Both bounds from the moments of r₁₂: masses 5 and 1 with the repulsion 1/(6r²)

In the 3D continuum, two particles around a fixed centre have, in scaled units,
H = p₁²/10 + p₂²/2 − 1/r₁ − 1/r₂ + V, with V = 1/(6r₁₂²).
Bound the lowest energy E.

Final and intermediate bounds are rounded outwards (lower ones down, upper ones up), with their terms rounded in the safe direction and Δ down. Gaps come from the printed bounds.

1. The bare state. Without V the ground state is φ = exp(−5r₁ − r₂), at −3, and the next level is 3/8 higher. That alone gives E ≥ −3. Convolving the two clouds gives u = r₁₂ the density −(625u/1728 − 625u²/144)e^(−2u) + (625u/1728 + 125u²/144)e^(−10u), so
⟨1/u²⟩ = 325/144 − (625/1728)·ln(5) ≈ 1.67483, ⟨1/u⟩ = 205/216, ⟨u⟩ = 3323/2160, ⟨u²⟩ = 3.12, ⟨u³⟩ = 28321/3600, ⟨u⁴⟩ = 23.736, ⟨u⁵⟩ ≈ 83.4148, ⟨u⁶⟩ = 334.67616.

2. Lower bounds. For any f(u), write ⟨f⟩φ as fφ plus a part orthogonal to φ. A state's overlap with the first is limited by its ⟨V⟩, and with the second by its excitation energy, through Cauchy–Schwarz. So E ≥ −3 + Δ whenever 0 < Δ < 3/8 and ⟨f⟩²/Δ ≥ ⟨f²/V⟩ + Var f/(3/8 − Δ).
f = 1 is Bazley's choice: ⟨1/V⟩ ≤ 18.72 allows Δ = 0.0534, so E ≥ −2.9466.
f = 1 − 0.25u: f² = 1 − 0.5u + 0.0625u², ⟨f⟩ ≥ 0.61539, ⟨f²/V⟩ ≤ 4.0202 and Var f ≤ 0.04708. As 0.61539²/0.0904 ≥ 4.0202 + 0.04708/(3/8 − 0.0904), E ≥ −2.9096.
f = 1 − 0.5u + 0.06u²: f² = 1 − u + 0.37u² − 0.06u³ + 0.0036u⁴, ⟨f⟩ ≥ 0.41798, ⟨f²/V⟩ ≤ 1.4120 and Var f ≤ 0.05470. As 0.41798²/0.1080 ≥ 1.4120 + 0.05470/(3/8 − 0.1080), E ≥ −2.892.

3. Upper bounds. The trial state g(u)φ lies ⟨0.6g′² + Vg²⟩/⟨g²⟩ above −3.
g = 1: E ≤ −3 + 0.27914 ≤ −2.7208.
g = 1 + 0.7u: g² = 1 + 1.4u + 0.49u² and g′² = 0.49, so E ≤ −3 + (0.294 + 0.58226)/4.6825 ≤ −2.8128.
A quadratic term would gain less than 0.0005 (uncertified).

Result: −2.892 ≤ E ≤ −2.8128. Relative to the trial energy's rise above step 1, 0.1872, the gaps are 71.5% (constant f), 51.7% (linear f) and 42.3% (quadratic f).

Second case. Two particles around a fixed centre have, in scaled units,
H = p₁²/10 + p₂²/2 − 1/r₁ − 1/r₂ + V, with V = 1/(10r₁₂²).

1. The bare state. As in the last case.

2. Lower bounds. Now E ≥ −3 + Δ whenever 0 < Δ < 3/8 and ⟨f⟩²/Δ ≥ ⟨f²/V⟩ + Var f/(3/8 − Δ).
f = 1 is Bazley's choice: ⟨1/V⟩ ≤ 31.2 allows Δ = 0.0320, so E ≥ −2.968.
f = 1 − 0.26u: f² = 1 − 0.52u + 0.0676u², ⟨f⟩ ≥ 0.60000, ⟨f²/V⟩ ≤ 6.3375 and Var f ≤ 0.05092. As 0.60000²/0.0554 ≥ 6.3375 + 0.05092/(3/8 − 0.0554), E ≥ −2.9446.
f = 1 − 0.5u + 0.06u²: f² = 1 − u + 0.37u² − 0.06u³ + 0.0036u⁴, ⟨f⟩ ≥ 0.41798, ⟨f²/V⟩ ≤ 2.3533 and Var f ≤ 0.05470. As 0.41798²/0.0689 ≥ 2.3533 + 0.05470/(3/8 − 0.0689), E ≥ −2.9311.

3. Upper bounds. The trial state g(u)φ lies ⟨0.6g′² + Vg²⟩/⟨g²⟩ above −3.
g = 1: E ≤ −3 + 0.16749 ≤ −2.8325.
g = 1 + 0.36u: g² = 1 + 0.72u + 0.1296u² and g′² = 0.1296, so E ≤ −3 + (0.07776 + 0.24878)/2.5120 ≤ −2.8700.
g = 1 + 0.45u − 0.03u²: g² = 1 + 0.9u + 0.1425u² − 0.027u³ + 0.0009u⁴ and g′² = 0.2025 − 0.054u + 0.0036u², so E ≤ −3 + (0.07840 + 0.26328)/2.6381 ≤ −2.8704.

Result: −2.9311 ≤ E ≤ −2.8704. Relative to the trial energy's rise above step 1, 0.1296, the gaps are 75.3% (constant f), 57.3% (linear f) and 46.8% (quadratic f).

Third case. Two particles around a fixed centre have, in scaled units,
H = p₁²/10 + p₂²/2 − 1/r₁ − 1/r₂ + V, with V = 1/(20r₁₂²).

1. The bare state. Without V the ground state is φ = exp(−5r₁ − r₂), at −3, and the next level is 3/8 higher. That alone gives E ≥ −3. Convolving the two clouds gives u = r₁₂ the density −(625u/1728 − 625u²/144)e^(−2u) + (625u/1728 + 125u²/144)e^(−10u), so
⟨1/u²⟩ = 325/144 − (625/1728)·ln(5) ≈ 1.674827, ⟨1/u⟩ = 205/216, ⟨u⟩ = 3323/2160, ⟨u²⟩ = 3.12, ⟨u³⟩ = 28321/3600, ⟨u⁴⟩ = 23.736, ⟨u⁵⟩ ≈ 83.41478, ⟨u⁶⟩ = 334.67616.

2. Lower bounds. Now E ≥ −3 + Δ whenever 0 < Δ < 3/8 and ⟨f⟩²/Δ ≥ ⟨f²/V⟩ + Var f/(3/8 − Δ).
f = 1 is Bazley's choice: ⟨1/V⟩ ≤ 62.4 allows Δ = 0.01602, so E ≥ −2.98398.
f = 1 − 0.26u: f² = 1 − 0.52u + 0.0676u², ⟨f⟩ ≥ 0.60000, ⟨f²/V⟩ ≤ 12.675 and Var f ≤ 0.05092. As 0.60000²/0.02807 ≥ 12.675 + 0.05092/(3/8 − 0.02807), E ≥ −2.97193.
f = 1 − 0.52u + 0.064u²: f² = 1 − 1.04u + 0.3984u² − 0.06656u³ + 0.004096u⁴, ⟨f⟩ ≥ 0.39969, ⟨f²/V⟩ ≤ 4.2710 and Var f ≤ 0.05689. As 0.39969²/0.03598 ≥ 4.2710 + 0.05689/(3/8 − 0.03598), E ≥ −2.96402.

3. Upper bounds. The trial state g(u)φ lies ⟨0.6g′² + Vg²⟩/⟨g²⟩ above −3.
g = 1: E ≤ −3 + 0.083742 ≤ −2.91625.
g = 1 + 0.16u: g² = 1 + 0.32u + 0.0256u² and g′² = 0.0256, so E ≤ −3 + (0.01536 + 0.10021)/1.5721 ≤ −2.92648.
g = 1 + 0.2u − 0.015u²: g² = 1 + 0.4u + 0.01u² − 0.006u³ + 0.000225u⁴ and g′² = 0.04 − 0.012u + 0.0009u², so E ≤ −3 + (0.01461 + 0.10280)/1.6047 ≤ −2.92683.

Result: −2.96402 ≤ E ≤ −2.92683. Relative to the trial energy's rise above step 1, 0.07317, the gaps are 78.1% (constant f), 61.6% (linear f) and 50.8% (quadratic f).